A one-dimensional cluster ABCD with contact forces

The real line holds one particle A of mass 1, one particle B of mass 2, one particle C of mass 1 and one particle D of mass 2. H = Σpᵢ²/2mᵢ + Σgᵢⱼδ(xᵢ − xⱼ) over six pairs (ħ = 1), where g(AB) = −2, g(AC) = −1, g(AD) = −1, g(BC) = 1, g(BD) = −3 and g(CD) = −2. Is ABCD stable, and where is the bottom E of its spectrum?

Decimal bounds, including those on the margin of stability, are rounded outwards (lower ones down, upper ones up). Percentages come from the printed bounds.

A pair of reduced mass μ has the cusp exp(−κ|x|), with κ = −μg: κ(AB) = 2 × 2/3 = 4/3, κ(AC) = 1 × 1/2 = 1/2, κ(AD) = 1 × 2/3 = 2/3, κ(BC) = −1 × 2/3 = −2/3, κ(BD) = 3 × 1 = 3 and κ(CD) = 2 × 2/3 = 4/3. So AB is bound at −½ × 4/3 × 2 = −4/3, AC is bound at −½ × 1/2 × 1 = −1/4, AD is bound at −½ × 2/3 × 1 = −1/3, BD is bound at −½ × 3 × 3 = −9/2 and CD is bound at −½ × 4/3 × 2 = −4/3.

Hall–Post: the internal kinetic energy is the sum of the pairs' relative ones with weights (mᵢ + mⱼ)/6, and each weight divides that pair's energy. Dropping the BC repulsion leaves E ≥ −(4/3)/(1/2) − (1/4)/(1/3) − (1/3)/(1/2) − (9/2)/(2/3) − (4/3)/(1/2) = −27/2 = −13.5000.

Barta: E is at least the least Hψ/ψ of any positive ψ. The product ψ of the six cusps cancels every δ, and decays in each gap at the rate a = Σκ of the pairs spanning it. With vᵢ = −∂ᵢ ln ψ/mᵢ, the twelve orderings up to reflection have
ordering | a | v | Hψ/ψ = −Σ½mv² | probability
ABCD | 5/2, 7/2, 5 | −5/2, −1/2, −3/2, 5/2 | −43/4 | 0.0426
ABDC | 5/2, 7/2, 7/6 | −5/2, −1/2, 7/6, 7/6 | −65/12 | 0.1828
ACBD | 5/2, 8/3, 5 | −5/2, −1/6, −7/6, 5/2 | −43/4 | 0.0560
ACDB | 5/2, 8/3, 11/3 | −5/2, −1/6, −1/2, 11/6 | −27/4 | 0.0763
ADBC | 5/2, 37/6, 7/6 | −5/2, −11/6, 5/2, 7/6 | −161/12 | 0.1037
ADCB | 5/2, 37/6, 11/3 | −5/2, −11/6, 5/2, 11/6 | −467/36 | 0.0330
BACD | 11/3, 7/2, 5 | −11/6, 1/6, −3/2, 5/2 | −43/4 | 0.0291
BADC | 11/3, 7/2, 7/6 | −11/6, 1/6, 7/6, 7/6 | −65/12 | 0.1246
BCAD | 11/3, 37/6, 5 | −11/6, −5/2, 7/6, 5/2 | −161/12 | 0.0165
BDAC | 11/3, 8/3, 7/6 | −11/6, 1/2, 3/2, 7/6 | −65/12 | 0.1636
CABD | 7/6, 8/3, 5 | −7/6, −3/2, −7/6, 5/2 | −113/12 | 0.1199
CBAD | 7/6, 37/6, 5 | −7/6, −5/2, 7/6, 5/2 | −499/36 | 0.0519
The least value, in CBAD, proves E ≥ −499/36 ≥ −13.8612. The probabilities go as 1/Πa, and averaging with their unrounded values gives E ≤ −8.3284.

The v need not be a gradient. Squaring ∂ᵢ + mᵢvᵢ proves E ≥ −max Σ½mv² whenever the separation speeds of two neighbours, before and after their exchange, add up to at least −2g: 4 for AB, 2 for AC, 2 for AD, −2 for BC, 6 for BD and 4 for CD. The optimum rounds to this, with v reversed and negated in mirror images.
ordering | v | Σ½mv²
ABCD | −2.34, −0.34, −1.41, 2.23 | 8.82035
ABDC | −2.68, −1.11, 1.51, 1.87 | 8.85185
ACBD | −2.33, −0.1, −1.03, 2.24 | 8.79795
ACDB | −2.6, −0.8, −0.52, 2.21 | 8.8545
ADBC | −2.2, −1.38, 2, 0.98 | 8.8046
ADCB | −2.18, −1.41, 2.31, 1.33 | 8.80125
BACD | −1.84, 0.16, −0.93, 2.24 | 8.84845
BADC | −2.29, 0.14, 1.21, 2.04 | 8.7988
BCAD | −1.32, −2.28, 0.81, 2.04 | 8.83125
BDAC | −2.35, 0.66, 1.59, 1.79 | 8.8242
CABD | −1.58, −1.81, −0.64, 2.35 | 8.81835
CBAD | −0.94, −1.98, 0.85, 2.03 | 8.84435
In ABDC, for instance, AB has 1.57 + 2.43 = 4 with BADC, BD has 2.62 + 3.38 = 6 with ADBC and DC has 0.36 + 3.64 = 4 with ABCD. Hence E ≥ −8.8545.

For an upper bound, let the rate in a gap depend freely on the two groups that it separates: a = 2.5 for A–BCD, 4.1 for B–ACD, 1.5 for C–ABD, 4.7 for D–ABC, 4.1 for AB–CD, 3 for AC–BD and 5.7 for AD–BC.
ordering | probability, rounded to sum to 1 | v | Σ½mv² | contacts Σga
ABCD | 0.0521 | −2.5, −0.8, −0.6, 2.35 | 9.468 | −5 + 4.1 − 9.4 = −10.3
ABDC | 0.1633 | −2.5, −0.8, 1.3, 1.5 | 6.580 | −5 − 12.3 − 3 = −20.3
ACBD | 0.0712 | −2.5, −0.5, −0.85, 2.35 | 9.495 | −2.5 + 3 − 14.1 = −13.6
ACDB | 0.0816 | −2.5, −0.5, −0.55, 2.05 | 7.755 | −2.5 − 6 − 12.3 = −20.8
ADBC | 0.1174 | −2.5, −1.6, 2.1, 1.5 | 11.22 | −2.5 − 17.1 + 1.5 = −18.1
ADCB | 0.0430 | −2.5, −1.6, 1.6, 2.05 | 11.17 | −2.5 − 11.4 + 4.1 = −9.8
BACD | 0.0318 | −2.05, 0, −0.6, 2.35 | 9.905 | −8.2 − 4.1 − 9.4 = −21.7
BADC | 0.0995 | −2.05, 0, 1.3, 1.5 | 7.018 | −8.2 − 4.1 − 3 = −15.3
BCAD | 0.0228 | −2.05, −1.6, 1, 2.35 | 11.51 | 4.1 − 5.7 − 4.7 = −6.3
BDAC | 0.1361 | −2.05, 0.55, 1.5, 1.5 | 6.755 | −12.3 − 3 − 1.5 = −16.8
CABD | 0.1187 | −1.5, −1.5, −0.85, 2.35 | 8.495 | −1.5 − 6 − 14.1 = −21.6
CBAD | 0.0625 | −1.5, −2.1, 1, 2.35 | 11.56 | 1.5 − 11.4 − 4.7 = −14.6
The unrounded entries give E ≤ −8.5822, and sums of 3, 8 and 24 such functions give −8.6304, −8.6643 and −8.6754 (1.2 s).

Against E ≤ −8.6754, relative gaps are 56% for Hall–Post, 60% for Barta and 1.7% for the unrounded v, whose bound is −8.8242 (30 ms). Dropping the BC repulsion lowers that to −9.831. Uncertified, the optimum's multipliers (and the trial state) give probability 0.144 (0.160) to ABDC, 0.142 (0.128) to ADBC and 0.111 (0.123) to BDAC, the trial state's three likeliest orderings, while ⟨δ⟩ is 1.81 (1.80) for AB, 1.02 (1.01) for AC, 1.60 (1.61) for AD, 0.79 (0.90) for BC, 3.13 (3.12) for BD and 1.40 (1.32) for CD.

The same bound on the fragments gives thresholds of at least −7.2735 for C + ABD, at least −5.2767 for A + BCD, −19/4 for AC + BD, −8/3 for AB + CD, at least −2.3705 for B + ACD, at least −1.4697 for D + ABC and −1/3 for AD + BC. So ABCD is stable, by at least 1.4019, or about 16% of |E|.